One- and two-photon Jaynes–Cummings model: lowest level of a sector

A doublet (σz = ±1, σ₊ = σ₋† = |↑⟩⟨↓|) couples to an untruncated oscillator a. In units of a's quantum,
H = a†a + 1.5σz + 0.6(a²σ₊ + a†²σ₋) + 0.6(aσ₊ + a†σ₋).
Enclose the lowest energy E among the states that H connects to |1,↓⟩ (one quantum).

Bounds are rounded outwards (lower ones down, upper ones up). Gaps, misses and percentage errors come from the printed numbers.

a²σ₊ annihilates |1,↓⟩, and aσ₊ and a†²σ₋ alternately generate |1,↓⟩, |0,↑⟩, |2,↓⟩, |1,↑⟩, |3,↓⟩, …. In this chain d(n) = ⟨n|H|n⟩ and β(n) = ⟨n−1|H|n⟩², counting sites from 0.
|j+1,↓⟩: d(2j) = (j+1) − 1.5 = j − 0.5, β(2j) = 0.36j(j+1).
|j,↑⟩: d(2j+1) = j + 1.5, β(2j+1) = 0.36(j+1).
Thus d = −0.5, 1.5, 0.5, 2.5, 1.5, 3.5, 2.5, 4.5, … and β = 0, 0.36, 0.72, 0.72, 2.16, 1.08, 4.32, 1.44, ….

For any weight q > 0, a link can lower the energy by at most qψ(n)² + (β/q)ψ(n−1)², by a completed square. So H ≥ diag R, with R(n) = d(n) − q(n) − β(n+1)/q(n+1) and q(0) = 0. The weights q(2j) = 0.6(j+1) and q(2j+1) = 0.4(j+1) give, for n ≥ 1,
R(2j) = j − 0.5 − 0.6(j+1) − 0.9 = 0.4j − 2,
R(2j+1) = j + 1.5 − 0.4(j+1) − 0.6(j+1) = 0.5.
So R = −1.4, 0.5, −1.6, 0.5, −1.2, … and E ≥ R(2) = −1.6.

Now keep sites 0 to 7 exact. For the tail, q(2j) = 0.64(j+1) and q(2j+1) = 0.4(j+1) give, for n ≥ 1,
R(2j) = j − 0.5 − 0.64(j+1) − 0.9 = 0.36j − 2.04,
R(2j+1) = j + 1.5 − 0.4(j+1) − 0.5625(j+1) = 0.0375j + 0.5375.
Beyond site 7, R(n) ≥ R(8) = −0.6 ≥ x = −0.7484, so there the pivots of H − x, eliminated inwards by p(n) = d(n) − x − β(n+1)/p(n+1), are at least q(n). From q(8) = 3.2, rounding down:
p(7): 5.2484 − 7.2/3.2 → 2.9984
p(6): 3.2484 − 1.44/2.9984 → 2.7681
p(5): 4.2484 − 4.32/2.7681 → 2.6877
p(4): 2.2484 − 1.08/2.6877 → 1.8465
p(3): 3.2484 − 2.16/1.8465 → 2.0786
p(2): 1.2484 − 0.72/2.0786 → 0.902
p(1): 2.2484 − 0.72/0.902 → 1.4501
p(0): 0.2484 − 0.36/1.4501 → 0.0001
All are positive, so E ≥ −0.7484. The state ψ = (200, −83, 78, −32, 25, −9, 6, −1) has Σψ² = 54740 and Σdψ² = −20000 + 10333.5 + 3042 + 2560 + 937.5 + 283.5 + 90 + 4.5 = −2749, and the links subtract 2(16600√0.36 + 6474√0.72 + 2496√0.72 + 800√2.16 + 225√1.08 + 54√4.32 + 6√1.44) ≥ 38200.6, so ⟨H⟩ ≤ (−2749 − 38200.6)/54740 ≤ −0.748.

The coupling lowers the level by S = d(0) − E ≈ 0.248. Each row is a separate certificate, whose pivots keep more digits than the worked ones.
last site kept | lower (pivots) | upper (chain cut there) | gap/S | time
1 | −1.68 (tail) | −0.66 | 4.1 | 4 ms
3 | −1.32 (tail) | −0.73 | 2.4 | 4 ms
5 | −0.96 (tail) | −0.74 | 0.89 | 3 ms
7 | −0.74829 | −0.74810 | 7.7e-4 | 3 ms
10 | −0.7482380 | −0.7482350 | 1.2e-5 | 4 ms
13 | −0.748236341 | −0.748236301 | 1.6e-7 | 3 ms
(tail): set by the least R further out.

The bound −1.6 misses by 343% of S, of which 54% is ⟨R⟩ − R(2) and 46% the dropped squares. Uncertified, ⟨a†a⟩ ≈ 1.01 and ⟨σz⟩ ≈ −0.709.

Second-order perturbation theory about site 0 gives −0.5 − 0.36/2 ≈ −0.6800, which is too high by 28% of S. Fourth order adds (0.36/2²)(0.36/2 − 0.72/1) ≈ −0.0486, and the sum, −0.7286, is too high by 7.9% of S.